What an optimal T2′ certificate looks like

Example 1: the molecule CH₄BNO (SMILES BN=CO), in 6-31G

The molecule CH₄BNO (SMILES BN=CO). Its nuclei are fixed at these points, in Å:
B 0.215 −1.893 0
N −0.203 −0.613 0
C −0.509 0.587 0
O 0.362 1.609 0
H5 0.385 −2.428 1.029
H6 0.385 −2.428 −1.029
H7 −1.536 0.949 0
H8 1.271 1.274 0
We keep 22 electrons in 40 localized RHF/6-31G orbitals, and freeze 8 core electrons. Filled in Hartree–Fock: 1 = σ(B–N), 2 = π(B–N), 3 = σ(B–H5), 4 = σ(B–H6), 5 = σ(N–C), 6 = πz(N–C), 7 = σ(C–O), 8 = σ(C–H7), 9 = sp(O), 10 = pz(O), 11 = σ(O–H8). Empty: 12 = σ*(B–N), 13 = π*(B–N), 14 = σ*(B–H5), 15 = σ*(B–H6), 16 = σ*(N–C), 17 = πz*(N–C), 18 = σ*(C–O), 19 = σ*(C–H7), 20 = σ*(O–H8). Outer (empty, and beyond the valence shells): 21–24 = s, px, py, pz on B; 25–28 = s, px, py, pz on N; 29–32 = s, px, py, pz on C; 33–36 = s, px, py, pz on O; 37 = s on H5; 38 = s on H6; 39 = s on H7; 40 = s on H8.

H is the Hamiltonian in these orbitals, defined by its integrals rounded to doubles, and E₀ is its lowest singlet energy, in this finite basis and not the continuum. Energies are in millihartree, measured from the Hartree–Fock energy, rounded to −194.10557 hartree. Hartree–Fock means the solution that our iterations reach, which need not be the lowest. Bounds are proved, rounding errors included, and other numbers are only computed. The bounds are rounded outwards, and the windows between them come from the printed numbers. A solve can stop short of its optimum, usually by under 0.1 millihartree, so two solves of the same program can differ slightly.

A lower bound L comes from a semidefinite program that writes H − L as a sum of squares, plus terms that vanish at this electron number and spin. The P, Q and G conditions supply the squares O†O in which O is a sum of terms a_p a_q (P), of terms a†_p a†_q (Q), or of terms a†_p a_q and a constant (G). The T2′ condition supplies (C + u)†(C + u) + (C + v)(C + v)†, whose three-body parts cancel. Here C is a sum of cubic terms a†_p a_q a_r, and u and v are sums of single annihilators. We use the doublet part of T2′, in which C has spin ½ and is a sum of terms E_pq a_r, where E_pq = a†_p↑ a_q↑ + a†_p↓ a_q↓. The dual program minimizes the energy over one- and two-electron density matrices that give the vanishing terms a zero mean and no allowed square a negative one. No real state need have these relaxed density matrices. A square's mean is a quadratic form in its coefficients, so each condition says that this form's matrix has no negative eigenvalue. To write it, we normal-order the terms with respect to Hartree–Fock, and count distinct products of spin-orbital operators as orthonormal.

An upper bound comes from a trial state, for which we try two or more choices of orbitals and starting point, suggested by a rough solve with T2′, and keep the most promising. Apart from the bound, we compute the state's second-order perturbation correction, from a random sample of its terms if there are too many to sum. After the rough solve, each solve starts near the trial state's density matrices or from an earlier solution, so a relaxed value that hardly affects the lower bound can stay too close to the trial state's.

A selected-CI trial state of about 500,000 determinants in localized orbitals gives E₀ ≤ −391.1, and second-order perturbation theory would lower its energy by 16.6. P, Q and G give E₀ ≥ −534.5, so the window between the bounds is 143.4 wide. Adding T2′ gives E₀ ≥ −411.3, a window of 20.2.

Where the energy is. The pair energy of two occupied orbitals is the mean of the terms of H that move an electron from each into the empty orbitals.
pair (a selection) | in the trial state | relaxed, with P, Q and G | relaxed, with T2′ too
1,2: σ(B–N), π(B–N) | −16.4 | −22.8 | −17.7
4,4: σ(B–H6), σ(B–H6) | −17.2 | −22.7 | −18.1
5,6: σ(N–C), πz(N–C) | −20.3 | −26.3 | −21.3
6,6: πz(N–C), πz(N–C) | −23.5 | −27.8 | −24.0
7,7: σ(C–O), σ(C–O) | −15.5 | −21.3 | −16.1
7,10: σ(C–O), pz(O) | −16.8 | −21.6 | −18.0
8,8: σ(C–H7), σ(C–H7) | −18.5 | −25.5 | −19.3
11,11: σ(O–H8), σ(O–H8) | −19.0 | −24.4 | −19.7

Where the slack is. The certificate isn't unique, since a conserved quantity such as N̂ times an annihilator can be moved between C and u and v. We move all of those out of C, which makes its coefficients traceless. A block's weight is the sum of its squared coefficients, its rank counts its orthogonal squares that weigh over 1 millihartree, and its slack is the mean of its squares in the trial state. The slacks add up to the window, apart from rounding. A spin multiplet of squares counts once in the rank, and in full in the weight. With T2′, the ranks can depend on how many squares our solver starts with, and need not be what the optimum requires. With P, Q and G alone:
block | rank | weight | slack
singlet P | 401 | 22000 | 12.56
triplet P | 306 | 44000 | 12.87
singlet Q | 32 | 3000 | 9.52
triplet Q | 8 | 680 | 1.69
singlet G | 319 | 50000 | 83.28
triplet G | 185 | 22000 | 23.38
With T2′:
block | rank | weight | slack
singlet P | 147 | 9600 | 0.29
triplet P | 115 | 7100 | 0.02
singlet Q | 6 | 430 | 0.11
triplet Q | 0 | under 1 | 0.00
singlet G | 21 | 3500 | 2.66
triplet G | 15 | 500 | 0.01
T2′ | 43 | 62000 | 17.03

Dressed annihilators. The Hartree–Fock state is annihilated by a_s if s is empty and by a†_s if s is filled. So call a_s the leading term of s, in u if s is empty and in v if it is filled. Let Z be the Gram matrix of the T2′ squares' coefficients, shared equally between the two spins, and let W be its block on the leading terms. Column s of Z W⁻¹ defines a square τ_s with the coefficient 1 on the leading term of s and 0 on the other leading terms. With no repulsion, W could be f − μ on the empty orbitals and μ − f on the filled ones, for the Fock matrix f and a Fermi level μ. The table compares them, for the valence orbitals and one outer orbital of each type. It then gives, in thousandths, the trial state's mean of the leading term's square alone (n_s or 1 − n_s, for one spin), its mean of τ_s, and the mean of τ_s at the relaxed density matrices of P, Q and G, where a negative value is a violation. We start the solver with each W_ss near |f_ss − μ|. We stop it once the bound has settled, so a W_ss that hardly affects the bound can still be well off its optimal value.
orbital (a selection) | f_ss | W_ss | leading term alone | τ_s | τ_s, relaxed
1 σ(B–N) | −913 | 561 | 10.6 | 0.80 | −10.1
2 π(B–N) | −470 | 180 | 22.8 | 1.85 | −10.8
3 σ(B–H5) | −554 | 282 | 12.8 | 1.00 | −6.4
4 σ(B–H6) | −554 | 282 | 12.9 | 1.00 | −6.4
5 σ(N–C) | −1119 | 744 | 10.3 | 0.67 | −9.0
6 πz(N–C) | −500 | 226 | 35.5 | 1.56 | −9.2
7 σ(C–O) | −1058 | 698 | 13.6 | 0.83 | −8.0
8 σ(C–H7) | −753 | 450 | 13.2 | 0.85 | −8.8
9 sp(O) | −761 | 406 | 9.1 | 0.79 | −4.9
10 pz(O) | −564 | 238 | 13.9 | 1.20 | −3.3
11 σ(O–H8) | −1017 | 679 | 12.7 | 0.55 | −5.5
12 σ*(B–N) | 769 | 617 | 8.7 | 0.53 | −5.4
13 π*(B–N) | 222 | 128 | 16.7 | 1.59 | −11.9
14 σ*(B–H5) | 718 | 587 | 8.2 | 0.39 | −3.6
15 σ*(B–H6) | 718 | 587 | 8.2 | 0.39 | −3.6
16 σ*(N–C) | 929 | 728 | 10.4 | 0.61 | −7.5
17 πz*(N–C) | 243 | 125 | 38.8 | 2.25 | −21.1
18 σ*(C–O) | 611 | 437 | 14.6 | 0.88 | −10.2
19 σ*(C–H7) | 611 | 476 | 10.4 | 0.50 | −4.2
20 σ*(O–H8) | 511 | 365 | 11.9 | 0.60 | −2.8
21 outer s(B) | 695 | 601 | 1.3 | 0.22 | −0.4
22 outer px(B) | 626 | 527 | 0.7 | 0.16 | −0.3
25 outer s(N) | 1532 | 1354 | 1.3 | 0.16 | −0.8
26 outer px(N) | 1192 | 1008 | 3.4 | 0.22 | −0.6
29 outer s(C) | 838 | 727 | 1.2 | 0.21 | −0.8
30 outer px(C) | 939 | 816 | 1.3 | 0.21 | −0.6
33 outer s(O) | 1837 | 1636 | 2.5 | 0.16 | −0.5
34 outer px(O) | 1431 | 1241 | 1.7 | 0.17 | −0.5
37 outer s(H5) | 935 | 808 | 1.4 | 0.13 | 0.0

Off the diagonal:
orbitals (a selection) | f_st | W_st
7,11 (occupied) | −244 | 209
9,11 (occupied) | −221 | 199
7,9 (occupied) | −212 | 182
1,5 (occupied) | −172 | 152
15,38 (empty) | 408 | 339
19,39 (empty) | 396 | 332
20,40 (empty) | 379 | 314
12,23 (empty) | −276 | −223

Double excitations. If the state has the amplitude t on the excitation i↑ j↓ → a↑ b↓, then to first order τ_a needs the term −t E_bj a_i and τ_i the term t E_jb a_a, in order to vanish on it. First-order perturbation theory with the diagonal of f gives t = −(ai|bj)/Δ, where Δ = f_aa + f_bb − f_ii − f_jj. The trial state's counterpart is ⟨a†_a↑ a†_b↓ a_j↓ a_i↑⟩.
i,j → a,b (a selection) | (ai|bj) | Δ | first-order t | trial state | coefficient in τ_a | in τ_i
1,1 → 12,12: σ(B–N), σ(B–N) → σ*(B–N), σ*(B–N) | 133 | 3364 | −0.040 | −0.044 | 0.044 | −0.039
1,2 → 12,13: σ(B–N), π(B–N) → σ*(B–N), π*(B–N) | 79 | 2374 | −0.033 | −0.036 | 0.036 | −0.030
2,2 → 13,13: π(B–N), π(B–N) → π*(B–N), π*(B–N) | 81 | 1384 | −0.059 | −0.075 | 0.086 | −0.069
2,2 → 26,26: π(B–N), π(B–N) → outer px(N), outer px(N) | 79 | 3324 | −0.024 | −0.023 | 0.027 | −0.013
3,3 → 37,37: σ(B–H5), σ(B–H5) → outer s(H5), outer s(H5) | 75 | 2978 | −0.025 | −0.029 | 0.029 | −0.018
4,4 → 15,15: σ(B–H6), σ(B–H6) → σ*(B–H6), σ*(B–H6) | 140 | 2544 | −0.055 | −0.076 | 0.071 | −0.056
5,5 → 16,16: σ(N–C), σ(N–C) → σ*(N–C), σ*(N–C) | 163 | 4096 | −0.040 | −0.047 | 0.044 | −0.045
5,6 → 16,17: σ(N–C), πz(N–C) → σ*(N–C), πz*(N–C) | 118 | 2791 | −0.042 | −0.044 | 0.044 | −0.045
6,6 → 17,17: πz(N–C), πz(N–C) → πz*(N–C), πz*(N–C) | 146 | 1486 | −0.098 | −0.134 | 0.138 | −0.146
7,7 → 18,18: σ(C–O), σ(C–O) → σ*(C–O), σ*(C–O) | 177 | 3338 | −0.053 | −0.064 | 0.058 | −0.067
7,10 → 18,36: σ(C–O), pz(O) → σ*(C–O), outer pz(O) | 87 | 3430 | −0.025 | −0.023 | 0.023 | −0.024
8,8 → 19,19: σ(C–H7), σ(C–H7) → σ*(C–H7), σ*(C–H7) | 158 | 2728 | −0.058 | −0.079 | 0.071 | −0.066
9,9 → 35,35: sp(O), sp(O) → outer py(O), outer py(O) | 97 | 4128 | −0.023 | −0.030 | 0.031 | −0.022
10,7 → 17,18: pz(O), σ(C–O) → πz*(N–C), σ*(C–O) | −66 | 2476 | 0.027 | 0.029 | −0.031 | 0.035
10,10 → 17,17: pz(O), pz(O) → πz*(N–C), πz*(N–C) | 44 | 1614 | −0.027 | −0.029 | 0.032 | −0.039
10,10 → 36,36: pz(O), pz(O) → outer pz(O), outer pz(O) | 140 | 3522 | −0.040 | −0.042 | 0.044 | −0.020
11,10 → 20,36: σ(O–H8), pz(O) → σ*(O–H8), outer pz(O) | −92 | 3289 | 0.028 | 0.026 | −0.025 | 0.025

Other terms. These are the largest coefficients of E_pq a_r in some of the τ_s. Before each we give the integral (sr|pq), to which its product with a†_s contributes.

τ_6, led by πz(N–C):
p,q,r | (sr|pq) | coefficient
1,1,17: σ(B–N), σ(B–N), πz*(N–C) | 166 | −0.18
12,12,17: σ*(B–N), σ*(B–N), πz*(N–C) | 128 | −0.16
32,32,17: outer pz(C), outer pz(C), πz*(N–C) | −84 | 0.16
7,7,17: σ(C–O), σ(C–O), πz*(N–C) | −96 | 0.15
28,28,17: outer pz(N), outer pz(N), πz*(N–C) | 106 | −0.15
6,17,17: πz(N–C), πz*(N–C), πz*(N–C) | 146 | −0.15
18,18,17: σ*(C–O), σ*(C–O), πz*(N–C) | −92 | 0.15
8,8,17: σ(C–H7), σ(C–H7), πz*(N–C) | −104 | 0.14

τ_7, led by σ(C–O):
p,q,r | (sr|pq) | coefficient
9,9,18: sp(O), sp(O), σ*(C–O) | −167 | 0.10
36,36,18: outer pz(O), outer pz(O), σ*(C–O) | −131 | 0.09
35,35,18: outer py(O), outer py(O), σ*(C–O) | −124 | 0.09
10,10,18: pz(O), pz(O), σ*(C–O) | −154 | 0.09
20,20,18: σ*(O–H8), σ*(O–H8), σ*(C–O) | −115 | 0.08
7,7,7: σ(C–O), σ(C–O), σ(C–O) | 831 | −0.08
11,11,18: σ(O–H8), σ(O–H8), σ*(C–O) | −142 | 0.08
34,34,18: outer px(O), outer px(O), σ*(C–O) | −103 | 0.07

τ_8, led by σ(C–H7):
p,q,r | (sr|pq) | coefficient
39,39,8: outer s(H7), outer s(H7), σ(C–H7) | 483 | −0.20
19,19,8: σ*(C–H7), σ*(C–H7), σ(C–H7) | 647 | −0.19
39,19,39: outer s(H7), σ*(C–H7), outer s(H7) | −69 | 0.18
39,39,19: outer s(H7), outer s(H7), σ*(C–H7) | −103 | 0.17
8,8,8: σ(C–H7), σ(C–H7), σ(C–H7) | 706 | −0.14
39,19,19: outer s(H7), σ*(C–H7), σ*(C–H7) | −26 | 0.14
19,8,19: σ*(C–H7), σ(C–H7), σ*(C–H7) | 158 | −0.07
19,39,8: σ*(C–H7), outer s(H7), σ(C–H7) | 128 | −0.07

τ_18, led by σ*(C–O):
p,q,r | (sr|pq) | coefficient
7,7,18: σ(C–O), σ(C–O), σ*(C–O) | 709 | 0.10
9,9,7: sp(O), sp(O), σ(C–O) | −167 | −0.09
10,10,7: pz(O), pz(O), σ(C–O) | −154 | −0.08
11,11,7: σ(O–H8), σ(O–H8), σ(C–O) | −142 | −0.07
18,18,18: σ*(C–O), σ*(C–O), σ*(C–O) | 673 | 0.06
9,9,9: sp(O), sp(O), sp(O) | 15 | 0.06
20,20,7: σ*(O–H8), σ*(O–H8), σ(C–O) | −115 | −0.06
36,36,7: outer pz(O), outer pz(O), σ(C–O) | −131 | −0.06

How the squares rebuild H. The term a†_s↑ a†_p↓ a_q↓ a_r↑ has the coefficient (sr|pq) in H. The T2′ squares supply it through products of a cubic term with a single operator from u or v, which can carry any of the four indices, and through products of two cubic terms. Up to rounding, the parts in each row add up to the integral.
integral (a selection) | value | single s | single r | single p | single q | two cubic terms | P | Q and G
(1,2|1,2) | 75 | 24 | 6 | 24 | 6 | 4 | 0 | 12
(6,17|28,17) | −77 | −19 | −1 | −22 | 4 | −17 | 1 | −23
(7,18|7,18) | 177 | 43 | 28 | 43 | 28 | 4 | 1 | 29
(9,10|9,10) | 83 | 10 | 4 | 10 | 4 | 0 | 0 | 55
(9,10|33,36) | 63 | 19 | 14 | 8 | 16 | 6 | 0 | 0
(11,20|11,20) | 180 | 43 | 31 | 43 | 31 | −4 | 9 | 28
(11,20|34,20) | −76 | −15 | −4 | −19 | −6 | −6 | −3 | −23
(20,40|20,40) | 99 | −3 | 7 | −3 | 7 | −7 | 97 | 2
(29,32|29,32) | 95 | 2 | −3 | 2 | −3 | 10 | 84 | 0

Example 2: [H₂B···H···OCHO]⁻ with H1 1.56 Å from B and 1.09 Å from O5 (singlet), in 6-31G

The definitions and methods carry over from above, with every symbol now referring to this example.

The reacting complex [H₂B···H···OCHO]⁻, with H1 1.56 Å from B and 1.09 Å from O5, in a straight line. Its nuclei are fixed at these points, in Å:
H1 0.613 −0.784 0
B 0.053 −2.241 0
H3 0.785 −3.146 0
H4 −1.097 −2.422 0
O5 1.004 0.233 0
C 0.02 1.116 0
O7 −1.144 0.858 0
H8 0.439 2.134 0
We keep 24 electrons in 40 localized RHF/6-31G orbitals, and freeze 8 core electrons. Filled in Hartree–Fock: 1 = σ(H1–B), 2 = σ(H1–O5), 3 = σ(B–H3), 4 = σ(B–H4), 5 = sp(O5), 6 = pz(O5), 7 = σ(O5–C), 8 = σ(C–O7), 9 = πz(C–O7), 10 = σ(C–H8), 11 = sp(O7), 12 = p(O7). Empty: 13 = σ*(B–H1–O5), 14 = pz(B), 15 = σ*(B–H3), 16 = σ*(B–H4), 17 = σ*(O5–C), 18 = σ*(C–O7), 19 = πz*(C–O7), 20 = σ*(C–H8). Outer (empty, and beyond the valence shells): 21 = s on H1; 22–25 = s, px, py, pz on B; 26 = s on H3; 27 = s on H4; 28–31 = s, px, py, pz on O5; 32–35 = s, px, py, pz on C; 36–39 = s, px, py, pz on O7; 40 = s on H8.

Energies are in millihartree, measured from the Hartree–Fock energy, rounded to −214.37887 hartree.

A selected-CI trial state of about 1 million determinants in localized orbitals gives E₀ ≤ −417.9, and second-order perturbation theory would lower its energy by 12.0. P, Q and G give E₀ ≥ −566.7, so the window between the bounds is 148.8 wide. Adding T2′ gives E₀ ≥ −436.5, a window of 18.6.

Where the energy is.
pair (a selection) | in the trial state | relaxed, with P, Q and G | relaxed, with T2′ too
1,1: σ(H1–B), σ(H1–B) | −15.2 | −22.0 | −16.5
3,3: σ(B–H3), σ(B–H3) | −16.5 | −21.8 | −17.3
4,4: σ(B–H4), σ(B–H4) | −16.6 | −21.9 | −17.4
6,7: pz(O5), σ(O5–C) | −20.6 | −25.2 | −21.5
8,9: σ(C–O7), πz(C–O7) | −21.6 | −26.0 | −22.4
9,9: πz(C–O7), πz(C–O7) | −20.7 | −24.8 | −21.2
9,12: πz(C–O7), p(O7) | −20.3 | −25.6 | −21.5
10,10: σ(C–H8), σ(C–H8) | −18.5 | −25.9 | −19.2

Where the slack is. With P, Q and G alone:
block | rank | weight | slack
singlet P | 358 | 18000 | 12.93
triplet P | 271 | 38000 | 13.05
singlet Q | 37 | 3700 | 11.02
triplet Q | 13 | 1500 | 4.04
singlet G | 313 | 49000 | 83.30
triplet G | 185 | 21000 | 24.43
With T2′:
block | rank | weight | slack
singlet P | 127 | 7700 | 0.29
triplet P | 76 | 3900 | 0.02
singlet Q | 9 | 730 | 0.17
triplet Q | 0 | under 1 | 0.00
singlet G | 31 | 4000 | 2.76
triplet G | 18 | 370 | 0.01
T2′ | 44 | 61000 | 15.33

Dressed annihilators. Here W is nearly singular, so in forming the τ_s we don't count the leading term of 14.
orbital (a selection) | f_ss | W_ss | leading term alone | τ_s | τ_s, relaxed
1 σ(H1–B) | −139 | 111 | 23.2 | 3.55 | 17.9
2 σ(H1–O5) | −644 | 506 | 11.2 | 1.31 | 0.5
3 σ(B–H3) | −339 | 282 | 12.1 | 0.78 | −7.8
4 σ(B–H4) | −337 | 277 | 12.2 | 0.77 | −8.5
5 sp(O5) | −515 | 383 | 9.5 | 0.80 | −4.8
6 pz(O5) | −307 | 217 | 20.8 | 1.59 | −12.8
7 σ(O5–C) | −833 | 691 | 13.9 | 0.72 | −7.8
8 σ(C–O7) | −1064 | 891 | 10.1 | 0.46 | −5.6
9 πz(C–O7) | −343 | 274 | 28.5 | 1.23 | −13.8
10 σ(C–H8) | −564 | 483 | 13.4 | 0.70 | −8.9
11 sp(O7) | −628 | 480 | 8.3 | 0.59 | −5.6
12 p(O7) | −310 | 202 | 13.4 | 1.16 | −3.7
13 σ*(B–H1–O5) | 949 | 560 | 12.6 | 0.67 | −11.4
14 pz(B) | 367 | 18 | 13.1 | – | –
15 σ*(B–H3) | 909 | 525 | 8.6 | 0.42 | −4.4
16 σ*(B–H4) | 908 | 523 | 8.5 | 0.38 | −4.2
17 σ*(O5–C) | 870 | 463 | 16.8 | 0.83 | −11.1
18 σ*(C–O7) | 1048 | 631 | 11.7 | 0.58 | −7.2
19 πz*(C–O7) | 429 | 81 | 37.3 | 1.94 | −11.3
20 σ*(C–H8) | 780 | 425 | 12.9 | 0.72 | −6.5
21 outer s(H1) | 1351 | 963 | 1.2 | 0.17 | −0.5
22 outer s(B) | 943 | 581 | 1.7 | 0.16 | −0.2
23 outer px(B) | 839 | 499 | 2.5 | 0.32 | −1.2
28 outer s(O5) | 2190 | 1738 | 2.7 | 0.14 | −0.7
29 outer px(O5) | 1544 | 1115 | 5.0 | 0.24 | −1.1
32 outer s(C) | 1025 | 675 | 1.4 | 0.23 | −0.8
33 outer px(C) | 917 | 584 | 2.4 | 0.33 | −1.0

Off the diagonal:
orbitals (a selection) | f_st | W_st
8,11 (occupied) | −295 | 259
2,7 (occupied) | −242 | 209
5,7 (occupied) | −214 | 185
2,5 (occupied) | −214 | 191
15,26 (empty) | 424 | 356
20,40 (empty) | 400 | 338
13,21 (empty) | 319 | 269
18,33 (empty) | 219 | 176

Double excitations.
i,j → a,b (a selection) | (ai|bj) | Δ | first-order t | trial state | coefficient in τ_a | in τ_i
1,1 → 13,13: σ(H1–B), σ(H1–B) → σ*(B–H1–O5), σ*(B–H1–O5) | 92 | 2176 | −0.042 | −0.055 | 0.055 | −0.078
1,1 → 14,14: σ(H1–B), σ(H1–B) → pz(B), pz(B) | 45 | 1012 | −0.044 | −0.094 | – | −0.013
1,1 → 24,24: σ(H1–B), σ(H1–B) → outer py(B), outer py(B) | 42 | 1950 | −0.022 | −0.024 | 0.025 | −0.008
2,2 → 13,13: σ(H1–O5), σ(H1–O5) → σ*(B–H1–O5), σ*(B–H1–O5) | 127 | 3186 | −0.040 | −0.047 | 0.043 | −0.050
3,3 → 15,15: σ(B–H3), σ(B–H3) → σ*(B–H3), σ*(B–H3) | 136 | 2496 | −0.054 | −0.074 | 0.070 | −0.063
3,3 → 26,26: σ(B–H3), σ(B–H3) → outer s(H3), outer s(H3) | 82 | 2960 | −0.028 | −0.033 | 0.036 | −0.024
4,4 → 16,16: σ(B–H4), σ(B–H4) → σ*(B–H4), σ*(B–H4) | 137 | 2490 | −0.055 | −0.075 | 0.071 | −0.065
4,4 → 27,27: σ(B–H4), σ(B–H4) → outer s(H4), outer s(H4) | 81 | 2962 | −0.027 | −0.032 | 0.036 | −0.024
5,5 → 29,29: sp(O5), sp(O5) → outer px(O5), outer px(O5) | 99 | 4118 | −0.024 | −0.031 | 0.032 | −0.023
6,6 → 19,19: pz(O5), pz(O5) → πz*(C–O7), πz*(C–O7) | 76 | 1472 | −0.052 | −0.058 | 0.057 | −0.072
6,6 → 19,31: pz(O5), pz(O5) → πz*(C–O7), outer pz(O5) | 58 | 2498 | −0.023 | −0.024 | 0.019 | −0.021
6,6 → 31,31: pz(O5), pz(O5) → outer pz(O5), outer pz(O5) | 127 | 3524 | −0.036 | −0.036 | 0.041 | −0.018
7,6 → 17,19: σ(O5–C), pz(O5) → σ*(O5–C), πz*(C–O7) | −90 | 2439 | 0.037 | 0.040 | −0.037 | 0.044
7,7 → 17,17: σ(O5–C), σ(O5–C) → σ*(O5–C), σ*(O5–C) | 181 | 3406 | −0.053 | −0.062 | 0.058 | −0.066
8,8 → 18,18: σ(C–O7), σ(C–O7) → σ*(C–O7), σ*(C–O7) | 174 | 4224 | −0.041 | −0.047 | 0.041 | −0.049
8,9 → 18,19: σ(C–O7), πz(C–O7) → σ*(C–O7), πz*(C–O7) | 118 | 2884 | −0.041 | −0.041 | 0.038 | −0.045
9,9 → 19,19: πz(C–O7), πz(C–O7) → πz*(C–O7), πz*(C–O7) | 136 | 1544 | −0.088 | −0.104 | 0.086 | −0.123
9,9 → 39,39: πz(C–O7), πz(C–O7) → outer pz(O7), outer pz(O7) | 99 | 3596 | −0.028 | −0.025 | 0.030 | −0.018
10,10 → 20,20: σ(C–H8), σ(C–H8) → σ*(C–H8), σ*(C–H8) | 157 | 2688 | −0.058 | −0.080 | 0.067 | −0.075
10,10 → 40,40: σ(C–H8), σ(C–H8) → outer s(H8), outer s(H8) | 77 | 3100 | −0.025 | −0.028 | 0.025 | −0.021
11,11 → 37,37: sp(O7), sp(O7) → outer px(O7), outer px(O7) | 74 | 4124 | −0.018 | −0.023 | 0.024 | −0.019
12,9 → 17,19: p(O7), πz(C–O7) → σ*(O5–C), πz*(C–O7) | 48 | 1952 | −0.025 | −0.023 | 0.027 | −0.029
12,12 → 38,38: p(O7), p(O7) → outer py(O7), outer py(O7) | 130 | 3702 | −0.035 | −0.038 | 0.041 | −0.024

Other terms.

τ_6, led by pz(O5):
p,q,r | (sr|pq) | coefficient
31,31,6: outer pz(O5), outer pz(O5), pz(O5) | 601 | −0.20
5,5,19: sp(O5), sp(O5), πz*(C–O7) | −142 | 0.19
5,5,6: sp(O5), sp(O5), pz(O5) | 654 | −0.17
2,2,19: σ(H1–O5), σ(H1–O5), πz*(C–O7) | −134 | 0.17
29,29,6: outer px(O5), outer px(O5), pz(O5) | 534 | −0.15
6,6,19: pz(O5), pz(O5), πz*(C–O7) | −124 | 0.15
9,9,19: πz(C–O7), πz(C–O7), πz*(C–O7) | 68 | −0.15
28,28,6: outer s(O5), outer s(O5), pz(O5) | 544 | −0.14

τ_7, led by σ(O5–C):
p,q,r | (sr|pq) | coefficient
5,5,17: sp(O5), sp(O5), σ*(O5–C) | 166 | −0.09
29,29,17: outer px(O5), outer px(O5), σ*(O5–C) | 126 | −0.08
7,7,7: σ(O5–C), σ(O5–C), σ(O5–C) | 829 | −0.08
31,31,17: outer pz(O5), outer pz(O5), σ*(O5–C) | 133 | −0.07
2,2,17: σ(H1–O5), σ(H1–O5), σ*(O5–C) | 156 | −0.07
30,30,17: outer py(O5), outer py(O5), σ*(O5–C) | 112 | −0.07
7,17,17: σ(O5–C), σ*(O5–C), σ*(O5–C) | 181 | −0.07
8,8,17: σ(C–O7), σ(C–O7), σ*(O5–C) | −96 | 0.07

τ_19, led by πz*(C–O7):
p,q,r | (sr|pq) | coefficient
9,9,19: πz(C–O7), πz(C–O7), πz*(C–O7) | 492 | 0.25
14,14,19: pz(B), pz(B), πz*(C–O7) | 156 | −0.24
11,11,9: sp(O7), sp(O7), πz(C–O7) | −192 | −0.22
25,25,19: outer pz(B), outer pz(B), πz*(C–O7) | 152 | −0.22
35,35,19: outer pz(C), outer pz(C), πz*(C–O7) | 418 | 0.21
1,1,19: σ(H1–B), σ(H1–B), πz*(C–O7) | 197 | −0.21
8,8,19: σ(C–O7), σ(C–O7), πz*(C–O7) | 552 | 0.21
19,19,19: πz*(C–O7), πz*(C–O7), πz*(C–O7) | 535 | 0.20

τ_20, led by σ*(C–H8):
p,q,r | (sr|pq) | coefficient
10,10,20: σ(C–H8), σ(C–H8), σ*(C–H8) | 637 | 0.14
20,10,40: σ*(C–H8), σ(C–H8), outer s(H8) | −27 | 0.09
40,40,20: outer s(H8), outer s(H8), σ*(C–H8) | 478 | 0.09
34,20,20: outer py(C), σ*(C–H8), σ*(C–H8) | −51 | −0.09
20,20,20: σ*(C–H8), σ*(C–H8), σ*(C–H8) | 629 | 0.07
20,10,10: σ*(C–H8), σ(C–H8), σ(C–H8) | 157 | 0.07
11,11,12: sp(O7), sp(O7), p(O7) | −87 | −0.07
40,40,12: outer s(H8), outer s(H8), p(O7) | 39 | 0.06

How the squares rebuild H.
integral (a selection) | value | single s | single r | single p | single q | two cubic terms | P | Q and G
(2,6|28,31) | 49 | 19 | 9 | 5 | 10 | 6 | 0 | 0
(3,26|15,26) | −76 | −16 | −28 | 1 | −22 | 5 | −15 | −1
(4,27|16,27) | −76 | −15 | −28 | 0 | −23 | 5 | −14 | −1
(6,9|19,9) | 34 | 0 | 11 | 3 | 12 | 5 | 0 | 4
(7,17|7,17) | 181 | 42 | 30 | 42 | 30 | 4 | 1 | 33
(8,9|11,19) | −35 | −17 | −1 | −13 | −2 | 0 | 0 | −2
(8,18|8,18) | 174 | 40 | 31 | 40 | 31 | −2 | 1 | 33
(9,11|9,11) | 76 | 5 | 27 | 5 | 27 | −2 | 0 | 14
(9,11|36,39) | 63 | 19 | 11 | 28 | −1 | 5 | 0 | 0
(11,12|11,12) | 103 | 19 | 8 | 19 | 8 | 0 | 0 | 48
(13,21|13,21) | 97 | −3 | 30 | −3 | 30 | −3 | 44 | 2
(32,35|32,35) | 92 | 1 | −4 | 1 | −4 | 10 | 87 | 1